Ground-state bootstrap of a loop of three Josephson junctions

Superconducting islands 1 and 2 and the ground, 0, are joined by the junctions 1–0, 1–2 (area 0.5, flux phase π/2) and 2–0. A junction of the default area, 1, has capacitance C and Josephson energy 10, in units of e²/2C. A further capacitance 0.5C joins 1–2. H = 4nᵀc⁻¹n + V, where c is the capacitance matrix in units of C, nⱼ = −i ∂/∂φⱼ counts Cooper pairs, with no cut-off, and
  V = −10 cos φ₁ − 10 cos φ₂ + 5 sin(φ₁ − φ₂).
Bound the ground energy E₀ on both sides.

Bounds, including derived ones, are rounded outwards (lower ones down, upper ones up). Gaps and growth factors come from the printed numbers.

Here c = [2, −1; −1, 2], so the charging energy is (8n₁² + 8n₁n₂ + 8n₂²)/3. The ground state is invariant under (φ₁, φ₂) → (−φ₂, −φ₁). For an angle θ, write i[H, θ] = 2κm with [θ, m] = i, and V′ = i[m, V]. The stationarity of m sin tθ is the recursion 2κt⟨m cos tθ m⟩ = ⟨V′ sin tθ⟩ − ½κt³⟨cos tθ⟩. For instance, at t = 1:
  θ = φ₁: κ = 8/3, m = n₁ + 0.5n₂, V′ = 10 sin φ₁ + 5 sin φ₂ + 2.5 cos(φ₁ − φ₂)
    ⟨m cos θ m⟩ = (60 − 16⟨cos φ₁⟩ + 15⟨sin φ₂⟩ − 60⟨cos 2φ₁⟩ − 30⟨cos(φ₁ + φ₂)⟩ + 30⟨cos(φ₁ − φ₂)⟩ + 15⟨sin(2φ₁ − φ₂)⟩)/64
  θ = φ₁ − φ₂: κ = 8/3, m = 0.5n₁ − 0.5n₂, V′ = 5 sin φ₁ − 5 sin φ₂ + 5 cos(φ₁ − φ₂)
    ⟨m cos θ m⟩ = (15⟨cos φ₁⟩ + 15⟨cos φ₂⟩ − 8⟨cos(φ₁ − φ₂)⟩ − 15⟨cos(2φ₁ − φ₂)⟩ − 15⟨cos(φ₁ − 2φ₂)⟩ + 15⟨sin(2φ₁ − 2φ₂)⟩)/32

For a real periodic F, H is the local energy ε = (H exp F)/exp F plus a positive form in the operators ∂ⱼ − ∂ⱼF. Take
  F = cos φ₁ + cos φ₂ − 0.6 sin(φ₁ − φ₂)
  ∂₁F = −sin φ₁ − 0.6 cos(φ₁ − φ₂)
  ∂₂F = −sin φ₂ + 0.6 cos(φ₁ − φ₂)
  ε = (−236 − 550 cos φ₁ + 60 sin φ₁ − 550 cos φ₂ − 60 sin φ₂ + 100 cos 2φ₁ + 100 cos(φ₁ + φ₂) − 100 cos(φ₁ − φ₂) + 255 sin(φ₁ − φ₂) + 100 cos 2φ₂ − 60 sin(2φ₁ − φ₂) − 60 sin(φ₁ − 2φ₂) − 36 cos(2φ₁ − 2φ₂))/75
A sum of squares proves ε ≥ −16.1, so E₀ ≥ −16.1. With more harmonics,
  F = 1.33 cos φ₁ + 1.33 cos φ₂ − 0.06 cos 2φ₁ − 0.01 cos(φ₁ + φ₂) + 0.17 cos(φ₁ − φ₂) − 0.66 sin(φ₁ − φ₂) − 0.06 cos 2φ₂
  ε = (−40314 − 47070 cos φ₁ + 8778 sin φ₁ − 47070 cos φ₂ − 8778 sin φ₂ + 12889 cos 2φ₁ + 17497 cos(φ₁ + φ₂) − 14361 cos(φ₁ − φ₂) + 24300 sin(φ₁ − φ₂) + 12889 cos 2φ₂ − 3192 cos 3φ₁ − 1995 cos(2φ₁ + φ₂) + 3857 cos(2φ₁ − φ₂) − 8778 sin(2φ₁ − φ₂) − 1995 cos(φ₁ + 2φ₂) + 3857 cos(φ₁ − 2φ₂) − 8778 sin(φ₁ − 2φ₂) − 3192 cos 3φ₂ + 144 cos 4φ₁ + 36 cos(3φ₁ + φ₂) − 204 cos(3φ₁ − φ₂) + 792 sin(3φ₁ − φ₂) + 147 cos(2φ₁ + 2φ₂) − 4211 cos(2φ₁ − 2φ₂) − 2244 sin(2φ₁ − 2φ₂) + 36 cos(φ₁ + 3φ₂) − 204 cos(φ₁ − 3φ₂) + 792 sin(φ₁ − 3φ₂) + 144 cos 4φ₂)/7500
Now ε ≥ −15.34, so E₀ ≥ −15.34.

At level L, an operator O combines products of up to L of V's exponentials, and of up to L − 1 with one nⱼ. Every state has ⟨O†O⟩ ≥ 0, and the ground state is stationary and has ⟨O†[H, O]⟩ ≥ 0 too. The least and greatest ⟨H⟩ that they allow bound E₀, by exactly checked semidefinite duals. The gap is from the lower bound to the best trial energy, relative to the zero-point energy, E₀ − min V ≈ 7.24.

L | operators | lower, from ⟨O†O⟩ alone | lower | upper | gap | seconds
1 | 9 | −15.31 | −15.23 | none | 0.062 | 0.06
2 | 33 | −14.802 | −14.7872 | −13.86 | 5.4×10⁻⁴ | 0.4
3 | 75 | −14.7852 | −14.783364 | −14.757 | 1.1×10⁻⁵ | 5

Trial states give E₀ ≤ −14.24 (a product state) and E₀ ≤ −14.783283 (all |nⱼ| ≤ 15). With constraints left out at level 2:

restriction | lower | distance from the best trial energy grows by
no exponential multiplies an nⱼ | −14.861 | ×20
only multiples of one term's angle | −14.7896 | ×1.6
⟨O†[H, O]⟩ ≥ 0 only at level 1, stationarity kept | −14.801 | ×4.5
no product of two exponentials | −14.818 | ×8.9
no new operator uses φ₁ or φ₂ | −15.01 | ×58

The constraints bound other means too. The last two columns are uncertified.

mean of | certified at level 2, with ⟨H⟩ ≤ the trial energy | an optimum of ⟨O†O⟩ ≥ 0 at level 1 | product state
cos φ₁ | [0.77690, 0.77761] | 0.78 | 0.79
sin(φ₁ − φ₂) | [−0.5342, −0.5331] | −0.53 | −0.43
n₁² | [0.7930, 0.7980] | 0.67 | 0.68
n₁n₂ | [−0.3068, −0.3029] | −0.25 | 0 within 10⁻⁴
cos(φ₁ − φ₂) | [0.5902, 0.5915] | 0.59 | 0.55

O = −0.6 cos φ₁ − sin φ₁ + 0.6 cos φ₂ − sin φ₂ has zero mean, ⟨O[H, O]⟩ ≤ 7.71 and ⟨O²⟩ ≥ 0.948, so E₁ − E₀ ≤ 8.133 (diagonalization gives 5.794). With a flux phase of 0 on junction 1–2 instead, level 2 and a trial state put E₀ in [−17.2258, −17.2216], lower by at least 2.43. With a flux phase of π on junction 1–2 instead, level 2 and a trial state put E₀ in [−9.961, −9.948], higher by at least 4.82. The harmonic approximation min V + ½Σω, with min V ≈ −22.018 and ω ≈ 6.56, 8.63, gives −14.423, which is provably too high.